Whole electrons as constraints: H₂PO⁻ as the P–O bond stretches, (6e, 6o)

The model geometry is Cs, with these bond lengths in Å: P–O 1.54; each P–H 1.51. Angles: H1–P–H2 84°, H1–P–O 109°. From there P–O is set to r = 1.54, 2.2, 2.6 and 3.1 Å, the pieces moving rigidly. At each point H is the Coulomb Hamiltonian of 6 electrons in the 6 active orbitals of a ¹A′ CASSCF/def2-SVP solution, with 10 inner orbitals (8 a′, 2 a″) kept full. This finite model is defined by its integrals in double precision, and its lower bounds say nothing about the continuum.

The active orbitals are rotated to diagonalize their Löwdin population on one side of the bond, A (O), assigned to A if that exceeds ½, and made natural within each side. At 3.1 Å, A has orbital 1 of these (Cs labels):
1 (a′): O 2p
2 (a′): σ(P–H); P 3p 50%, H 1s 47%
3 (a″): σ(P–H); H 1s 55%, P 3p 44%
4 (a′): P 3p
5 (a″): σ*(P–H); P 3p 52%, H 1s 45%
6 (a′): σ*(P–H); H 1s 48%, P 3p 38%

E(r) is H's lowest singlet eigenvalue, in millihartree (mEh) from −416.609 hartree, and the stretching energy is E(3.1 Å) − E(1.54 Å). Do the density-matrix lower bounds share out fractions of an electron, and what does it buy to forbid that?

Energy bounds are rounded outwards (lower ones down, upper ones up). The gaps and percentages that follow come from the printed numbers.

⟨H⟩ is linear in the one- and two-electron density matrices (the moments), so its minimum under conditions that every state obeys is a lower bound, here certified in interval arithmetic. The minimizing moments are called the optimum. With annihilators a, occupations n = a†a and their total N, ⟨B†B⟩ ≥ 0 for any linear combination B of monomials aa (D), a†a† (Q) or a†a (G). For aaa (T1) or a†aa (T2), the three-electron terms cancel in ⟨B†B + BB†⟩ ≥ 0. The moments are spin-invariant, and obey the sum rules ⟨X(N − 6)⟩ = ⟨XS_z⟩ = 0 for X = 1 or a†a.

A count K, meaning a sum of occupations with integer coefficients, has integer eigenvalues, so ⟨(K − j)(K − j − 1)⟩ ≥ 0 for every whole j. This cut is linear in the moments. It says that if ⟨K⟩ has the fractional part f, then K's variance is at least f(1 − f), where G only asks for 0.

Full CI gives a numerically exact trial state Ψ, and a stretching energy of 153.693 mEh. Each lower bound below is followed by its gap to the trial energy, as a share of that. N_A counts the active electrons on A, and is listed by its mean and variance (rounded and uncertified).
r | E ≤ | N_A in Ψ | E ≥ by DQG | its N_A | E ≥ by DQG+T1+T2 | its N_A
1.54 Å | 0.175 | 1.162, 0.399 | −1.184 (0.88%) | 1.162, 0.398 | 0.168 (0.0046%) | 1.162, 0.399
2.2 Å | 87.691 | 0.931, 0.229 | 84.64 (2.0%) | 0.931, 0.229 | 87.671 (0.013%) | 0.931, 0.229
2.6 Å | 126.235 | 0.869, 0.160 | 122.95 (2.1%) | 0.868, 0.160 | 126.214 (0.014%) | 0.869, 0.160
3.1 Å | 153.868 | 0.926, 0.078 | 150.68 (2.1%) | 0.923, 0.081 | 153.848 (0.013%) | 0.926, 0.078
At 3.1 Å neither optimum clearly breaks the cut for N_A, but other counts can still be too sharp.

At 3.1 Å, Ψ has the leading weights |122100⟩ 0.886, |022200⟩ 0.077, |111111⟩ 0.012, |120120⟩ 0.0064 (digits are occupations), and the mean occupations 0.93, 1.97, 1.97, 1.07, 0.03, 0.03. The DQG optimum has 0.92, 1.97, 1.96, 1.08, 0.04, 0.03. A search over coefficients 0 and ±1 now adds, at first one at a time, cuts that are violated by over 0.001 (n with no arrow counts both spins). Each line describes the optimum under the cuts above it, only the first few are shown, and a sum marked ≈ was taken before rounding. From DQG, each line's cut is the best of up to six tried.

From DQG, where E ≥ 150.68:
K = n₁↑ + n₄↑ + n₅↑ has the mean 1.0181 and the variance 0.0157, below 0.0181×0.9819 = 0.0178 (in Ψ, 1.0164 and 0.0173). Imposing ⟨(K − 1)(K − 2)⟩ ≥ 0 gives E ≥ 150.71, with 0.9% of the gap closed.
K = n₁↑ + n₂↑ + n₄↑ has the mean 1.9847 and the variance 0.0140, below 0.9847×0.0153 = 0.0151 (in Ψ, 1.9864 and 0.0145). Imposing ⟨(K − 1)(K − 2)⟩ ≥ 0 gives E ≥ 150.72, with 1.3% of the gap closed so far.

At 2.2 Å, the orbitals are 1 [O 2p, a′], 2 [σ(P–H), a′], 3 [σ(P–H), a″], 4 [on P, a′], 5 [σ*(P–H), a″] and 6 [σ*(P–H), a′], with the first on A. Ψ has the leading weights |122100⟩ 0.743, |022200⟩ 0.147, |222000⟩ 0.080, |111111⟩ 0.0089, and the mean occupations 0.93, 1.98, 1.97, 1.07, 0.03, 0.03. The DQG optimum has 0.93, 1.97, 1.97, 1.07, 0.03, 0.03.

From DQG, where E ≥ 84.64:
K = n₁↑ + n₄↑ + n₅↑ has the mean 1.0167 and the variance 0.0140, below 0.0167×0.9833 = 0.0164 (in Ψ, 1.0148 and 0.0154). Imposing ⟨(K − 1)(K − 2)⟩ ≥ 0 gives E ≥ 84.73, with 2.9% of the gap closed.
K = n₃↓ + n₅↑ + n₆↑ has the mean 1.0137 and the variance 0.0123, below 0.0137×0.9863 = 0.0135 (in Ψ, 1.0123 and 0.0130). Imposing ⟨(K − 1)(K − 2)⟩ ≥ 0 gives E ≥ 84.74, with 3.3% of the gap closed so far.

The lower bounds after up to 9 such cuts each, with the share of each gap that the cut for N_A alone closes, and that all of them close (– if the search found none violated by over 0.001 at the start, or there was no gap):
r | DQG and cuts | N_A alone | all cuts | DQG+T1+T2 and cuts | N_A alone | all cuts
1.54 Å | −1.184 (0.88%) | – | – | 0.168 (0.0046%) | – | –
2.2 Å | 84.75 (1.9%) | – | 3.6% | 87.671 (0.013%) | – | –
2.6 Å | 123.03 (2.1%) | – | 2.4% | 126.214 (0.014%) | – | –
3.1 Å | 150.72 (2.0%) | – | 1.3% | 153.848 (0.013%) | – | –

At 3.1 Å, DQG with cuts (0.6 s, the whole search included) is still looser than DQG+T1+T2 without (0.6 s). In this orbital space the stretching energy is at least 150.68 − 0.175 = 150.505 mEh by DQG, and at least 153.848 − 0.175 = 153.673 by DQG+T1+T2.